Ranking four arrangements of Li₃⁷⁺ at R = 1.5 bohr

Two electrons (three for doublets and quartets) move in the continuum around fixed charges Z = 3, 3 and 3. In atomic units Ĥ is the sum of h = −∇²/2 − ΣZ/r for each electron and the Coulomb energies among the electrons and among the centres. With R = 1.5, the shapes are:
(a) Li(1), Li(2) and Li(3) lie on a line in that order, with spacing R (D∞h)
(b) Li(1) and Li(3) are each a distance R from Li(2), at an angle of 90° (C2v, in the yz plane)
(c) Li(1) and Li(3) are each a distance R from Li(2), at an angle of 120° (C2v, in the yz plane)
(d) Li(1), Li(2) and Li(3) form an equilateral triangle of side R (D3h)
How are their lowest singlets, triplets, doublets and quartets ordered?

Bounds are rounded outwards (lower ones down, upper ones up). Widths come from the printed bounds.

Each shape's own Coulomb energy, and certified bounds on its lowest one-electron levels, are:

shape | centres' energy | lower bounds on the levels of h
(a) | 2·9/1.5 + 9/3 = 15 | 1σg −8.596, 1σu −7.570, 2σg −7.334
(b) | 2·9/1.5 + 9/2.121 ≈ 16.243 | 1a₁ −8.790, 1b₂ −7.916, 2a₁ −7.755
(c) | 2·9/1.5 + 9/2.598 ≈ 15.464 | 1a₁ −8.653, 1b₂ −7.709, 2a₁ −7.484
(d) | 3·9/1.5 = 18 | 1a₁′ −9.164, 1e′ −8.196, 1a₂″ −5.097

The electrons' repulsion is positive, so filling those levels gives a lower bound, called bare. Bazley's bound restores part of the repulsion, by the Cauchy–Schwarz inequality 1/r₁₂ ≥ (Q r₁₂ Q)⁻¹ on a set Q of orbital pairs. Correlated Gaussians give the upper bound. If that lies below Bazley's bound ρ on the next level of the same symmetry (or a later one, if several are treated together), their residual, weighted by the inverse kinetic energy, gives a third lower bound (Temple and Lehmann). The lowest singlet has no node and so is totally symmetric, while for other spins the lower bounds are taken over every symmetry and Gaussians are tried in the likeliest. The leading configurations' weights are uncertified. Energies below include the centres' own, unrounded. Each enclosure's width is divided by the difference between the table's highest and lowest upper bounds, and braces group overlapping enclosures.

singlet | lowest found | bare | Bazley | best enclosure | width
(a) | ¹Σg⁺ (1σg)² 76% | −2.192 | −0.952 | [−0.871173, −0.871023] | 0.0097%
(b) | ¹A₁ (1a₁)² 81% | −1.338 | −0.254 | [−0.164687, −0.164435] | 0.016%
(c) | ¹A₁ (1a₁)² 78% | −1.842 | −0.666 | [−0.600159, −0.599970] | 0.012%
(d) | ¹A₁′ (1a₁′)² 95% | −0.328 | 0.654 | [0.6823549, 0.6823986] | 0.0028%

So (a) < (c) < (b) < (d), with (a) the lowest of these by at least 0.270864. Of 6 comparisons with the upper bounds, the bare bounds settle 2, Bazley's 6 and the best 6. Without the centres' energy the order is (d) < (b) < (c) < (a).

triplet | lowest found | bare | Bazley | best enclosure | width
(a) | ³Σu⁺ 1σg 1σu 98% | −1.166 | −0.549 | [−0.5307463, −0.5306808] | 0.0035%
(b) | ³B₂ 1a₁ 1b₂ 98% | −0.464 | 0.178 | [0.233649, 0.233768] | 0.0063%
(c) | ³B₂ 1a₁ 1b₂ 98% | −0.898 | −0.271 | [−0.251243, −0.251134] | 0.0058%
(d) | ³E′ 1a₁′ 1e′ over 99% | 0.640 | 1.353 | [1.3613916, 1.3614510] | 0.0031%

So (a) < (c) < (b) < (d), with (a) the lowest of these by at least 0.2794378. Of 6 comparisons with the upper bounds, the bare bounds settle 4, Bazley's 6 and the best 6. Without the centres' energy the order is (d) < (b) < (c) < (a).

doublet | lowest found | bare | Bazley | best enclosure | width
(a) | ²Σu⁺ | −9.762 | −7.297 | [−7.2969, −7.1979] | 7.4%
(b) | ²B₂ | −9.254 | −6.799 | [−6.7680, −6.6691] | 7.4%
(d) | ²E′ | −8.524 | −5.912 | [−5.8930, −5.8551] | 2.8%

No doublet was sought for (c). For the others (a) < (b) < (d), with (a) the lowest of these by at least 0.4299. Of 3 comparisons with the upper bounds, the bare bounds settle 0, Bazley's 3 and the best 3. Without the centres' energy the order is (d) < (b) < (a).

quartet | lowest found | bare | Bazley | best enclosure | width
(a) | ⁴Σu⁺ | −8.500 | −6.815 | [−6.772578, −6.772200] | 0.028%
(b) | ⁴B₂ | −8.219 | −6.341 | [−6.24664, −6.24236] | 0.32%
(d) | ⁴A₂′ | −7.556 | −5.460 | [−5.44281, −5.44094] | 0.14%

No quartet was sought for (c). For the others (a) < (b) < (d), with (a) the lowest of these by at least 0.525560. Of 3 comparisons with the upper bounds, the bare bounds settle 0, Bazley's 3 and the best 3. Without the centres' energy the order is (d) < (b) < (a).